Temple and Schur bounds for Cu₃Fe as a butterfly

Site 1 is Fe³⁺ (s = 5/2); sites 2, 3, 4 are Cu²⁺ (s = 1/2). H = Σ J Sᵢ·Sⱼ over 5 bonds (model values, cm⁻¹):
J = 40 on 1–4
J = 35 on 1–3
J = 34 on 2–3
J = 30 on 2–4
J = 20 on 1–2
Bound E(S), the lowest energy of total spin S, and find the ground state's spin.

Bounds are rounded outwards (lower ones down, upper ones up), and the squared elements w and the terms of Schur's sum are rounded up. Errors and differences come from the printed numbers.

With S(…) summing spins, H is H₀ = 20 S₁·S₂ + 35 S(1,2)·S(3,4) plus V = 5 S₁·S₄ − S₂·S₃ − 5 S₂·S₄. If S(1,2) and S(3,4) have spins a and b, H₀ has Kambe's levels ε = −7.5 a(a+1) − 17.5 b(b+1) + 17.5 S(S+1) − 95. Piece by piece,
  5 S₁·S₄ ≥ −5×(1/2)×(5/2 + 1) = −8.75
  −S₂·S₃ ≥ −(1/2)×(1/2) = −0.25
  −5 S₂·S₄ ≥ −5×(1/2)×(1/2) = −1.25
So V ≥ −8.75 − 0.25 − 1.25 = −10.25.

By Weyl, a sector's nth level is at least its nth ε − 10.25; ρ is this bound for n = 2. Its first Kambe state has ⟨H⟩ = η ≥ E, where each bond of V adds J × projection factors × the dot product of the groups it joins. V's squared elements w to other states follow from 6j symbols, and only nonzero ones are listed. Temple gives E ≥ η − Σw/(ρ − η) if η < ρ. The Schur complement gives E ≥ L if L < ρ and Σ w/(ε − 10.25 − L) ≤ η − L.

S = 2, 3 multiplets: (a, b) = (3, 1) at ε = −115, (2, 1) at −70, (2, 0) at −35.
  η = −115 + 5×(5/6)×(1/2)×(−4) − 1×(1/6)×(1/2)×(−4) − 5×(1/6)×(1/2)×(−4) = −364/3, between −121.3334 and −121.3333, and ρ = −80.25.
  To (2, 1) at −70: w = (5 + 1 + 5)²×7/72 < 11.77
  To (2, 0) at −35: w = (5 − 1 + 5)²×7/48 < 11.82
  Temple: E ≥ −121.3334 − 23.59/41.0833 ≥ −121.908.
  Schur: L = −121.772 works, as 11.77/41.522 + 11.82/76.522 ≤ 0.2835 + 0.1545 = 0.438 ≤ 0.4386.

S = 1, 1 multiplet: (a, b) = (2, 1) at ε = −140.
  η = −140 + 5×(7/6)×(1/2)×(−3) − 1×(−1/6)×(1/2)×(−3) − 5×(−1/6)×(1/2)×(−3) = −150.25, which is E.

Diagonalization certifies −121.6737 ≤ E(2) ≤ −121.6736. Errors from that upper end, relative to η − E ≈ −121.3333 + 121.6736 = 0.3403, with Schur and Ritz keeping the lowest Kambe states exactly:
  Weyl: ≥ −125.25 (1051%)
  Temple: ≥ −121.908 (69%)
  1 state: ≥ −121.772 (29%), ≤ −121.3333 (100%)
  2 states: ≥ −121.687 (3.9%), ≤ −121.577 (28%)
Second-order perturbation theory, −121.3333 − 11.77/45 − 11.82/80 ≈ −121.743, is too low by 20% of η − E.

For other spins Weyl gives E(3) ≥ −20.25 from (3, 1), E(4) ≥ 119.75 from (3, 1). So S = 1 is lowest, by between −121.6737 + 150.25 = 28.5763 and −121.6736 + 150.25 = 28.5764 cm⁻¹.